Frustrated O(3) quantum rotors on the face-centred cubic lattice

Each site of the infinite face-centred cubic lattice has a unit vector n with 3 components, whose squared angular momentum L² has levels l(l + 1). A site has 12 neighbours.
H = ½ Σ L_i² + (3/2) Σ_⟨ij⟩ n_i·n_j.
Bound the ground-state energy per site, e.

Bounds are rounded outwards (lower ones down, upper ones up). Gaps come from the printed bounds.

Write the coupling as −9n·γn, where the matrix γ has −1/12 on bonds. Since (Σ n)² ≥ 0 on each tetrahedron, −1 ≤ γ ≤ 1/3, and dropping L² gives e ≥ −3. Next give each bond the share |γ_ij| of its ends' kinetic energy. Its ground state is rotation invariant, and there it is |γ_ij| times the pendulum L² − 18 cos θ, with cos θ = −n_i·n_j, which is tridiagonal on the zonal harmonics C_l, since cos θ C_l = ((l + 1)C_(l+1) + l C_(l−1))/(2l + 1). Its off-diagonal entries are negative, so putting any positive numbers in place of the C_l bounds it by the least ratio of a row's value to its C_l. Successive ratios C_l/C_(l−1) = 0.694, 0.49, 0.355, 0.267, 0.251, 1, 1, … give at least −12.53. The shares add up to ½ per site, so e ≥ −6.265.

Completing a square gives L_i² ≥ div F_i − F_i² for any tangent field F_i. For a matrix B = b(γ), let F_i be the part of (Bn)_i tangent to the sphere, and s = n_i·(Bn)_i. Then L_i² ≥ 2(B_ii − s) + s² − (Bn)_i², and s² − 2s ≥ −1. What is left of H is a quadratic form in unit vectors, which its extreme eigenvalue bounds, so
e ≥ tr b − 1/2 − ½ max(b² + 18γ),
with the trace taken per site and the maximum over −1 ≤ γ ≤ 1/3. Closed walks give tr γ² = 12/12² = 1/12, tr γ³ = −48/12³ = −1/36, tr γ⁴ = 540/12⁴, tr γ⁵ = −4320/12⁵ and tr γ⁶ = 42240/12⁶, while tr γ = 0.
b = 1.83 − 3.13γ has tr b = 1.83 and b² + 18γ = 3.3489 + 6.5442γ + 9.7969γ² ≤ 6.619, so e ≥ −1.980.
b = 2.38 − 4.46γ − 3.43γ² has tr b ≈ 2.09417 and b² + 18γ = 5.6644 − 3.2296γ + 3.5648γ² + 30.5956γ³ + 11.7649γ⁴ ≤ 6.263, so e ≥ −1.538.
b = 2.46 − 4.11γ − 4.88γ² − 3.22γ³ has tr b ≈ 2.14278 and b² + 18γ = 6.0516 − 2.2212γ − 7.1175γ² + 24.2712γ³ + 50.2828γ⁴ + 31.4272γ⁵ + 10.3684γ⁶ ≤ 6.185, so e ≥ −1.450.
The spherical model's b = √(6 − 18γ) has tr b ≥ 2.1954 by Gauss quadrature, so e ≥ −1.305.

From above, independent rotors with |ψ|² = exp(κ cos θ), about axes that sum to zero on each tetrahedron, have ⟨cos θ⟩ = m(κ) = coth κ − 1/κ and energy ¼κm − 3m². At κ = 4.3, m = 0.7678 and e ≤ −0.943. If |ψ|² is the distribution of the directions of correlated Gaussian vectors, the bound is only −0.674.

The table collects the lower bounds, by the degree of b. Gaps to −0.943 are relative to the best trial state's |e|, 0.943.
method | e ≥ | gap | seconds
single bonds | −6.265 | 564% | –
degree 1 | −1.980 | 110% | 0.004
degree 2 | −1.538 | 63% | 0.009
degree 3 | −1.450 | 54% | 0.02
degree 5 | −1.361 | 44% | 0.03
degree 8 | −1.323 | 40% | 0.1
square root | −1.305 | 38% | 0.09
So −1.305 ≤ e ≤ −0.943. Second-order perturbation theory gives −(6 × 9/4)/6 ≈ −2.250, below the proved floor.

With N components, the coupling scaled as N(N − 1), and the better lower bound's gap relative to the size of the upper bound:
N | factor | e ≥ (bonds) | e ≥ (square root) | e ≤ | state | gap
2 | 1/3 | −2.168 | −0.492 | −0.352 | product | 40%
5 | 10/3 | −20.31 | −3.99 | −2.86 | product | 40%
9 | 12 | −71.94 | −13.58 | −9.69 | product | 40%
16 | 40 | −237.60 | −43.99 | −31.67 | Gaussian | 39%
32 | 496/3 | −976.20 | −178.58 | −133.54 | Gaussian | 34%